Gap of a frustration-free condensate with 3 modes

N bosons with annihilators a, b, c have the Hamiltonian H/N, where H = B₁†B₁ + B₂†B₂ + B₃†B₃ and
B₁ = a² − 4c²
B₂ = b² − 2bc
B₃ = bc − 2c²
Bound the least nonzero level Δ as N → ∞.

All bounds are rounded outwards (lower ones down, upper ones up). The percentage width comes from the printed bounds.

H is a sum of positive terms hᵢⱼ, one for each pair of particles. On monomials in the creation operators it acts by differentiation, and is an integer matrix. Two particles: H = [[2,0,0,−8], [0,2,−2,0], [0,−4,5,−4], [−8,0,−2,40]] on a²,b²,bc,c²; and H = 0 on any other pair. So a pair term has norm at most 41.826.

Upper bounds. A condensate φ on which every B vanishes has zero energy. Move one boson to an eigenvector of the weighted sum of ∇B∇Bᵀ/|φ|². That state is an eigenstate of H/N up to an error of order 1/√N, so each nonzero eigenvalue x is at least Δ. For example, by amplitudes a:b:c,
2:2:1 has [[16,0,−32], [0,5,−10], [−32,−10,84]]/9, x(9x² − 105x + 80) = 0, so Δ ≤ (35 − √905)/6 ≤ 0.8195.

Lower bounds. H² sums products of pair terms that coincide (≥ 0), share one particle (T) or are disjoint (R ≥ 0). If T + tR ≥ κH for n particles and some fixed t, averaging over the n-subsets of N particles gives T + tR(n − 3)/(N − 3) ≥ κH(N − 2)/(n − 2). For large N the left side is at most H², so Δ ≥ κ/(n − 2). For n = 3, κ is the least generalized eigenvalue away from the zero mode. On the classes of connected states on which H acts:
a³,ab²,abc,ac²: H = [[6,0,0,−8], [0,2,−2,0], [0,−4,5,−4], [−24,0,−2,40]], T = [[24,0,0,−32], [0,0,0,0], [0,0,0,0], [−96,0,0,128]], κ²(κ − 4) = 0, κ = 0
a²b,a²c,b³,b²c,bc²,c³: H = [[2,0,0,0,−8,0], [0,2,0,0,0,−24], [0,0,6,−4,0,0], [0,0,−12,12,−8,0], [−8,0,0,−8,50,−12], [0,−8,0,0,−4,120]], T = [[0,0,0,32,−80,96], [0,128,0,0,64,−1920], [0,0,48,−44,24,0], [32,0,−132,162,−288,72], [−80,64,72,−288,922,−1500], [32,−640,0,24,−500,9624]], 2κ⁵ − 203κ⁴ + 3193κ³ + 18748κ² − 258048κ + 16384 = 0, κ = −9.093
That proves nothing.
For n = 4, t = 1, κ is the least generalized eigenvalue away from the zero mode. On the classes of connected states on which H acts:
the 9 states connected to a⁴: κ = −6.868
a³b,a³c,ab³,ab²c,abc²,ac³: H = [[6,0,0,0,−8,0], [0,6,0,0,0,−24], [0,0,6,−4,0,0], [0,0,−12,12,−8,0], [−24,0,0,−8,50,−12], [0,−24,0,0,−4,120]], T + R = [[24,0,0,32,−112,96], [0,408,0,0,64,−2016], [0,0,48,−44,24,0], [96,0,−132,162,−288,72], [−336,192,72,−288,1050,−1500], [96,−2016,0,24,−500,10008]], 2κ⁵ − 219κ⁴ + 4337κ³ + 1476κ² − 211536κ + 140224 = 0, κ = −6.452
That proves nothing.

Lower bounds on Δ as n grows. Knabe's version uses only the n-particle gap ε and the pair term's norm, and the other columns are κ/(n − 2):
n | largest matrix | gap ε of H ≥ | Knabe (ε − 41.826)/(n − 2) | t = 0 | t = 1 | t = 100 | seconds
3 | 6 | 0.4409 | none | fails (≈ −9.1) | fails (≈ −9.1) | fails (≈ −9.1) | 0.01
4 | 9 | 1.181 | none | fails (≈ −4.3) | fails (≈ −3.4) | fails (≈ −3.2) | 0.01
5 | 12 | 2.079 | none | fails (≈ −3.3) | fails (≈ −2.1) | 0.597 | 0.02
7 | 20 | 3.958 | none | fails (≈ −2.2) | fails (≈ −0.57) | 0.761 | 0.02
10 | 36 | 6.579 | none | fails (≈ −1.4) | 0.145 | 0.789 | 0.03
15 | 72 | 10.75 | none | fails (≈ −0.62) | 0.450 | 0.802 | 0.05
25 | 182 | 19 | none | 0.0122 | 0.616 | 0.8102 | 0.3

So 0.8102 ≤ Δ ≤ 0.8195, a width of 1.1% of the upper bound. A worst state (uncertified) at n = 25, t = 100 has mean composition 44:45:11%, against 44:44:11% (100% in all before rounding) for the best condensate above.